A two-dimensional exciton moving across a magnetic field

An electron and a hole with mass ratio m_h/m_e = 1 have pseudomomentum K = 0.125 across a field B = 0.5, which puts their guiding centres K/B = 0.25 apart. In units with reduced mass and Coulomb coupling 1, their relative motion has H = ½p² + 0.03125(x − 0.25)² + 0.03125y² − 1/r. Enclose E, the lowest level with even parity under y → −y, in the 2D continuum.

Bounds, including intermediate ones, are rounded outwards (lower ones down, upper ones up), and each ε up to which W ≥ 0 is proved is rounded down. Gaps and percentages come from the printed numbers.

Expanded, H = H₀ − 1/r with H₀ = ½p² + 0.03125r² − (1/64)x + 1/512. Its normal modes have Ω = 0.25 along x; Ω = 0.25 along y. So its spectrum in the sector starts at E₀ = 0.25.

Dropping the harmonic terms leaves the Coulomb level n = 1/2, so E ≥ −2. Giving 0.498p² to the attraction puts its level n = 1/2 at −2/0.996. Then H₀ − 0.498p² starts at 0.25·√0.004 ≥ 0.015. Together, E ≥ −1.994. From above, the trial function e^(−λr) with n, abs(m) = 1/2, 0 has ⟨H⟩ = 0.5λ² − 2λ + 1/512 + (3/64)/λ², and λ = 2 gives E ≤ −1.986.

To prove E ≥ ε, show that H − ε has no negative eigenvalue. For a share t of the kinetic energy, write H − ε = [t(p² + λ²)/2 − 1/r] + W. The bracket is diagonal in the Sturmians, which are Coulomb functions with the common exponent λ and ⟨1/r⟩ = 1. Its entries are tλn − 1, with n = radial nodes + |m| + ½, so only the first few are negative. If W ≥ 0, then W ≥ WP(PWP)⁻¹PW for any projector P (Aronszajn), and with P on a few Sturmians that leaves a finite matrix. For one function φ, with w = ⟨s, Wφ⟩ on each Sturmian s, the determinant changes sign, so that one negative eigenvalue is lifted, if ⟨φ, Wφ⟩ + Σw²/(tλn − 1) < 0. Sturmians left out of a table have w = 0.

Take t = 0.998, λ = 2 and ε = −1.987. Then H₀ − 0.499p² starts at 0.25·√0.002 ≥ 0.011180. That is at least ε + tλ²/2 = 0.009, so W ≥ 0. For the single Sturmian φ with n, abs(m) = 1/2, 0,
  Wφ = [0.002/r − 0.011046875 + 0.03125r² − (1/64)x]φ.
The table has each operator's element between s and φ at λ = 1. By scaling, w is their sum with the weights −0.011046875/2 ≈ −0.0055234, 0.03125/2³ ≈ 0.0039063 and −0.015625/2² ≈ −0.0039063, plus 0.002 for s = φ.
s (n, abs(m)) | overlap | r² | x | w | tλn − 1 | w²/(tλn − 1)
1/2, 0 | 1/2 | 3/4 | 0 | 0.002168 | −0.002 | −0.002350
3/2, 0 | −1/2 | −9/4 | 0 | −0.006027 | 1.994 | 1.8e-5
3/2, 1 | 0 | 0 | 3/4 | −0.002930 | 1.994 | 4.3e-6
5/2, 0 | 0 | 9/4 | 0 | 0.008789 | 3.99 | 1.9e-5
5/2, 1 | 0 | 0 | −√3/4 | 0.001691 | 3.99 | 7.2e-7
7/2, 0 | 0 | −3/4 | 0 | −0.002930 | 5.986 | 1.4e-6
The last column and ⟨φ, Wφ⟩ = 0.002168 add up to −1.4e-4 < 0. That lifts the bracket's only negative entry, so E ≥ −1.987.

Now P takes all Sturmians with n ≤ N. The upper bound is Rayleigh–Ritz's in the same shells, with its own λ, and both are checked in interval arithmetic.
N | functions | λ | t | lower | upper | gap/binding | seconds, given λ
1/2 | 1 | 2 | 0.9983 | −1.986497 | −1.98632 | 7.9e-5 | 0.02
3/2 | 3 | 2.2 | 0.859 | −1.9864925 | −1.986478 | 6.5e-6 | 0.03
5/2 | 6 | 2 | 0.998 | −1.9864911 | −1.9864896 | 6.7e-7 | 0.02
The binding energy obeys 2.2364896 ≤ E₀ − E ≤ 2.2364911, and relative gaps use its lower end. The earlier lower bounds fall short of the best upper one by 0.60% (free atom), 0.34% (shared kinetic energy) and 0.023% (one-function projection).

At N = 1/2 and λ = 2, a small t leaves more Sturmians with tλn < 1, and a large t makes W ≥ 0 fail sooner:
t | 1/(tλ) | W ≥ 0 is proved up to ε = | lower
0.1 | 5.00 | 0.037 | none found
0.2 | 2.50 | −0.177 | none found
0.5 | 1.00 | −0.824 | −1.98692
0.9983 | 0.501 | −1.9863 | −1.986497
0.9991 | 0.500 | −1.9907 | −1.99071

The best Ritz function's moments (uncertified), with the first trial's in brackets, are ⟨1/r⟩ ≈ 4.02 (4.00), ⟨x²⟩ ≈ 0.183 (0.188), ⟨y²⟩ ≈ 0.183 (0.188) and ⟨x⟩ ≈ 0.00240 (0).

Other levels, bounded the same way:
sector | level | lower | upper | level − E ≥ | ≤
odd in y | 1 | −0.0260 | −0.0259 | 1.9604 | 1.9606

The sector's lowest level of H + gx is concave in g, and its slope is the mean ⟨x⟩. So the chords between lower bounds at ±g and E ≤ −1.9864896 enclose that mean.
g | lower at g | lower at −g | mean ≥ | ≤
0.005 | −1.9864810 | −1.9865052 | 0.0017 | 0.0032
0.0005 | −1.9864899 | −1.9864924 | −0.0006 | 0.0056
0.00005 | −1.9864910 | −1.9864913 | −0.028 | 0.034
The exciton's velocity is dE/dK = 0.125·(0.25 − ⟨x⟩), so 0.03085 ≤ dE/dK ≤ 0.03104, against 0.03125 without the field.